Ground-state bootstrap of two planar rotors with ferromagnetic coupling

The angles φⱼ have period 2π, and nⱼ = −i ∂/∂φⱼ has no cut-off. H = n₁² + 2n₂² + V, with
  V = cos 2φ₁ − 4 cos(φ₁ − φ₂) + cos 2φ₂.
Bound the ground energy E₀ on both sides.

Bounds are rounded outwards (lower ones down, upper ones up). Gaps and growth factors come from the printed numbers.

The ground state is invariant under (φ₁, φ₂) → (−φ₁, −φ₂) and (φ₁, φ₂) → (φ₁ + π, φ₂ + π). For an angle θ, write i[H, θ] = 2κm with [θ, m] = i, and V′ = i[m, V]. The stationarity of m sin tθ is the recursion 2κt⟨m cos tθ m⟩ = ⟨V′ sin tθ⟩ − ½κt³⟨cos tθ⟩. For instance, at t = 1:
  θ = 2φ₁: κ = 4, m = 0.5n₁, V′ = −sin 2φ₁ + 2 sin(φ₁ − φ₂)
    ⟨m cos θ m⟩ = (−1 − 4⟨cos 2φ₁⟩ + 2⟨cos(φ₁ + φ₂)⟩ + ⟨cos 4φ₁⟩ − 2⟨cos(3φ₁ − φ₂)⟩)/16
  θ = φ₁ − φ₂: κ = 3, m = (n₁ − 2n₂)/3, V′ = (−2 sin 2φ₁ + 12 sin(φ₁ − φ₂) + 4 sin 2φ₂)/3
    ⟨m cos θ m⟩ = (12 − 6⟨cos(φ₁ + φ₂)⟩ − 9⟨cos(φ₁ − φ₂)⟩ + 2⟨cos(3φ₁ − φ₂)⟩ − 12⟨cos(2φ₁ − 2φ₂)⟩ + 4⟨cos(φ₁ − 3φ₂)⟩)/36
  θ = 2φ₂: κ = 8, m = 0.5n₂, V′ = −2 sin(φ₁ − φ₂) − sin 2φ₂
    ⟨m cos θ m⟩ = (−1 + 2⟨cos(φ₁ + φ₂)⟩ − 8⟨cos 2φ₂⟩ − 2⟨cos(φ₁ − 3φ₂)⟩ + ⟨cos 4φ₂⟩)/32

For a real periodic F, H is the local energy ε = (H exp F)/exp F plus a positive form in the operators ∂ⱼ − ∂ⱼF. Take
  F = −0.23 cos 2φ₁ + 0.5 cos(φ₁ − φ₂) − 0.13 cos 2φ₂
  ∂₁F = 0.46 sin 2φ₁ − 0.5 sin(φ₁ − φ₂)
  ∂₂F = 0.5 sin(φ₁ − φ₂) + 0.26 sin 2φ₂
  ε = −0.5484 + 0.08 cos 2φ₁ + 0.49 cos(φ₁ + φ₂) − 2.5 cos(φ₁ − φ₂) − 0.04 cos 2φ₂ + 0.1058 cos 4φ₁ − 0.23 cos(3φ₁ − φ₂) + 0.375 cos(2φ₁ − 2φ₂) − 0.26 cos(φ₁ − 3φ₂) + 0.0676 cos 4φ₂
A sum of squares proves ε ≥ −2.86, so E₀ ≥ −2.86. With more harmonics,
  F = −0.13 cos 2φ₁ − 0.25 cos(φ₁ + φ₂) + 0.92 cos(φ₁ − φ₂) − 0.03 cos 2φ₂ − 0.05 cos(2φ₁ − 2φ₂)
  ε = −1.41575 + 0.698 cos 2φ₁ − 0.4004 cos(φ₁ + φ₂) − 1.059 cos(φ₁ − φ₂) + 0.504 cos 2φ₂ + 0.0338 cos 4φ₁ + 0.065 cos(3φ₁ + φ₂) − 0.2642 cos(3φ₁ − φ₂) + 0.09375 cos(2φ₁ + 2φ₂) + 0.6696 cos(2φ₁ − 2φ₂) + 0.03 cos(φ₁ + 3φ₂) − 0.0854 cos(φ₁ − 3φ₂) + 0.0036 cos 4φ₂ + 0.026 cos(4φ₁ − 2φ₂) − 0.276 cos(3φ₁ − 3φ₂) + 0.012 cos(2φ₁ − 4φ₂) + 0.015 cos(4φ₁ − 4φ₂)
Now ε ≥ −2.45, so E₀ ≥ −2.45.

At level L, an operator O combines products of up to L of V's exponentials, and of up to L − 1 with one nⱼ. Every state has ⟨O†O⟩ ≥ 0, and the ground state is stationary and has ⟨O†[H, O]⟩ ≥ 0 too. The least and greatest ⟨H⟩ that they allow bound E₀, by exactly checked semidefinite duals. The gap is from the lower bound to the best trial energy, relative to the energy gained from V, −E₀ ≈ 2.12.

L | operators | lower, from ⟨O†O⟩ alone | lower | upper | gap | seconds
1 | 9 | −2.58 | −2.47 | none | 0.16 | 0.07
2 | 35 | −2.156 | −2.1276 | −0.56 | 0.0019 | 0.4
3 | 85 | −2.1266 | −2.12356472 | −1.70 | 3.4×10⁻⁷ | 7

Trial states give E₀ ≤ −1.79 (a product state) and E₀ ≤ −2.12356400 (all |nⱼ| ≤ 15). The bootstrap's upper bound can't pass about −2.00, the ground energy with n shifted by (0, 0.5), whose commutators are the same. With constraints left out at level 2:

restriction | lower | distance from the best trial energy grows by
no exponential multiplies an nⱼ | −2.186 | ×15
only multiples of one term's angle | −2.145 | ×5.3
⟨O†[H, O]⟩ ≥ 0 only at level 1, stationarity kept | −2.150 | ×6.6
no product of two exponentials | −2.183 | ×15
no new operator uses φ₁ − φ₂ | −2.181 | ×14

The constraints bound other means too. The last two columns are uncertified.

mean of | certified at level 2, with ⟨H⟩ ≤ the trial energy | an optimum of ⟨O†O⟩ ≥ 0 at level 1 | product state
cos(φ₁ − φ₂) | [0.697, 0.717] | 0.73 | 0.65
cos 2φ₁ | [−0.397, −0.349] | −0.43 | −0.52
cos 2φ₂ | [−0.288, −0.258] | −0.36 | −0.38
n₁² | [0.498, 0.563] | 0.45 | 0.76
n₁n₂ | [−0.278, −0.246] | −0.19 | 0 within 10⁻⁴
n₂² | [0.393, 0.430] | 0.34 | 0.48

Second-order perturbation theory gives −2.854, which is provably too low. The harmonic approximation min V + ½Σω, with min V ≈ −6 and ω ≈ 3.18, 6.15, gives −1.335, which is provably too high.